Forces and potentials from energy bounds for ¹Σ⁺, ³Σ⁺ and ³Π in FBe¹¹⁺ at R = 0.5 bohr

Two electrons move in the continuum around fixed nuclei: F and Be are a distance R apart, where R = 0.5. In atomic units Ĥ = h₁ + h₂ + 1/r₁₂, with h = −∇²/2 − 9/r_F − 4/r_Be. Energies omit the nuclear repulsion, 36/0.5 = 72. The point group is C∞v, of whose rotations about the z axis only multiples of 45° are used to sort the states. In each of the sectors ¹Σ⁺ (totally symmetric), ³Σ⁺ and ³Π (transforming like x), the levels are E₀ ≤ E₁ ≤ …, with each multiplet counted once. What does an enclosure of E₀ prove about the exact state?

Bounds are rounded outwards (lower ones and ρ down, upper ones up), and the factor 2λ + 2c − s is rounded up. Relative widths come from the printed numbers.

Certified lower bounds on the levels of h include −48.620 (1σ), −24.049 (2σ), −16.753 (1π), −14.901 (3σ), −10.932 (4σ), −9.606 (2π) and −8.049 (3π). Their sums bound the levels of Ĥ, as the repulsion is positive. Bazley's projection, 1/r₁₂ ≥ (Q r₁₂ Q)⁻¹ with Q spanned by the pairs of 29 orbitals, restores part of it:

sector | some low configurations without repulsion | Bazley's E₀ ≥ | Bazley's E₁ ≥
¹Σ⁺ | (1σ)² −97.240, 1σ 2σ −72.669, 1σ 3σ −63.521 | −92.227 | −70.254
³Σ⁺ | 1σ 2σ −72.669, 1σ 3σ −63.521, 1σ 4σ −59.552 | −70.610 | −61.673
³Π | 1σ 1π −65.373, 1σ 2π −58.226, 1σ 3π −56.669 | −63.261 | −56.894

A normalized ψ of K correlated Gaussians has λ = ⟨Ĥ⟩ and r = (Ĥ − λ)ψ. Even with half its kinetic energy, h is certified to stay above −93. So with T the electrons' kinetic energy and any s > 0, Ĥ + c ≥ (T + s)/2 for c = 186 + s/2. Given ρ ≤ E₁ and μ ≥ ⟨r|(Ĥ + c)⁻¹|r⟩, the weighted Temple inequality bounds λ − E₀ by ε = μ(ρ + c)/(ρ − λ). Where Bazley's bound on E₀ is closer, ε is the distance to that. The part χ of ψ orthogonal to the exact state lies above ρ and has ⟨χ|Ĥ − E₀|χ⟩ ≤ ε, so ‖χ‖² ≤ b = ε/(ρ − λ) and ⟨χ|T|χ⟩ ≤ τ = 2ε + (2λ + 2c − s)b. By hydrogen's inequality ⟨χ|1/r|χ⟩ ≤ ‖χ‖‖∇χ‖, its 1/r₁₂ is at most √(bτ), and its Σ1/r over both electrons twice that. For an operator A ≥ 0, √⟨A⟩ obeys the triangle inequality, so the exact mean lies between the two values (√⟨ψ|A|ψ⟩ ± √⟨χ|A|χ⟩)², once the larger is divided by 1 − b. Each step is rounded outwards, with μ covering the rounding of λ, and each ± has one more unit in its last digit for the rounding of the root before it.

¹Σ⁺ has ρ = −70.26, s = 50 and c = 211. Some smaller bases give:

K | λ | μ | ε | b | τ | √(T in ψ) ± √τ | exact T
16 | −91.801 | 0.0289 | 0.189 | 0.00878 | 2.04 | 8.64 ± 1.44 | [51, 103]
32 | −91.8124 | 0.00262 | 0.0172 | 0.000799 | 0.185 | 8.644 ± 0.432 | [67, 83]
64 | −91.81336 | 0.000196 | 0.00128 | 5.94×10⁻⁵ | 0.0138 | 8.644 ± 0.119 | [72.6, 76.8]

At K = 128 (13 s), λ = −91.813434 and μ = 1.82×10⁻⁵. Rounding up, ε = 0.000119, b = 0.000119/21.553434 = 5.53×10⁻⁶, τ = 2·0.000119 + 188.38·5.53×10⁻⁶ = 0.00128 and √(bτ) = 8.42×10⁻⁵.

A | mean in ψ | its root ± √(bound in χ) | exact mean | relative width
T | 74.72596 | 8.6444 ± 0.0359 | [74.1, 75.4] | 1.7%
1/r₁₂ | 5.258858 | 2.29322 ± 0.00919 | [5.216, 5.302] | 1.6%
Σ1/r_F | 17.23414 | 4.1514 ± 0.0131 | [17.12, 17.35] | 1.3%
Σ1/r_Be | 4.17274 | 2.0427 ± 0.0131 | [4.11, 4.23] | 2.9%

³Σ⁺ has ρ = −61.68, s = 50 and c = 211. Some smaller bases give:

K | λ | μ | ε | b | τ | √(T in ψ) ± √τ | exact T
32 | −70.578 | 0.0140 | 0.032 | 0.00360 | 0.896 | 7.529 ± 0.948 | [43, 73]
64 | −70.5839 | 0.00117 | 0.0197 | 0.00222 | 0.552 | 7.529 ± 0.744 | [46, 69]
128 | −70.58436 | 0.000116 | 0.00195 | 0.000219 | 0.0545 | 7.529 ± 0.235 | [53.2, 60.3]

At K = 256 (40 s), λ = −70.584403 and μ = 2.17×10⁻⁵. Rounding up, ε = 0.000364, b = 0.000364/8.904403 = 4.09×10⁻⁵, τ = 2·0.000364 + 230.84·4.09×10⁻⁵ = 0.0102 and √(bτ) = 0.000646.

A | mean in ψ | its root ± √(bound in χ) | exact mean | relative width
T | 56.6914 | 7.529 ± 0.102 | [55.1, 58.3] | 5.6%
1/r₁₂ | 2.04678 | 1.4307 ± 0.0256 | [1.97, 2.13] | 7.8%
Σ1/r_F | 11.38047 | 3.3735 ± 0.0361 | [11.13, 11.63] | 4.4%
Σ1/r_Be | 6.72460 | 2.5932 ± 0.0361 | [6.53, 6.92] | 5.8%

³Π has ρ = −56.9, s = 50 and c = 211 (its Gaussians also reach ³Φ, which Bazley's bound puts above −55.420). Some smaller bases give:

K | λ | μ | ε | b | τ | √(T in ψ) ± √τ | exact T
32 | −63.227 | 0.00617 | 0.034 | 0.00538 | 1.39 | 7.14 ± 1.19 | [35, 70]
64 | −63.2297 | 0.000701 | 0.0171 | 0.00271 | 0.700 | 7.143 ± 0.838 | [39, 64]
128 | −63.23001 | 0.000152 | 0.00371 | 0.000587 | 0.152 | 7.143 ± 0.391 | [45, 57]

At K = 256 (64 s), λ = −63.23005 and μ = 5.40×10⁻⁵. Rounding up, ε = 0.00132, b = 0.00132/6.33005 = 0.000209, τ = 2·0.00132 + 245.54·0.000209 = 0.0540 and √(bτ) = 0.00336.

A | mean in ψ | its root ± √(bound in χ) | exact mean | relative width
T | 51.0215 | 7.143 ± 0.234 | [47.7, 54.5] | 13%
1/r₁₂ | 2.08169 | 1.4428 ± 0.0581 | [1.91, 2.26] | 17%
Σ1/r_F | 11.21270 | 3.3485 ± 0.0821 | [10.6, 11.8] | 11%
Σ1/r_Be | 3.85474 | 1.9633 ± 0.0821 | [3.53, 4.19] | 17%

The total energy E is E₀ ∈ [λ − ε, λ] plus the centres' own 72. The virial theorem gives the force on a uniform stretch, −R dE/dR = E + ⟨T⟩:

state | E | E + ⟨T⟩ | dE/dR | the frame tends to
¹Σ⁺ | [−19.8136, −19.8134] | [54.2864, 55.5866] | [−111.2, −108.5] | expand
³Σ⁺ | [1.4152, 1.4156] | [56.5152, 59.7156] | [−119.5, −113.0] | expand
³Π | [8.7686, 8.7700] | [56.4686, 63.2700] | [−127, −112] | expand

The exact means are ordered (with overlapping ones in braces) as follows.
T: ³Π < ³Σ⁺ < ¹Σ⁺
1/r₁₂: {³Π, ³Σ⁺} < ¹Σ⁺
Σ1/r_F: {³Π, ³Σ⁺} < ¹Σ⁺
Σ1/r_Be: {³Π, ¹Σ⁺} < ³Σ⁺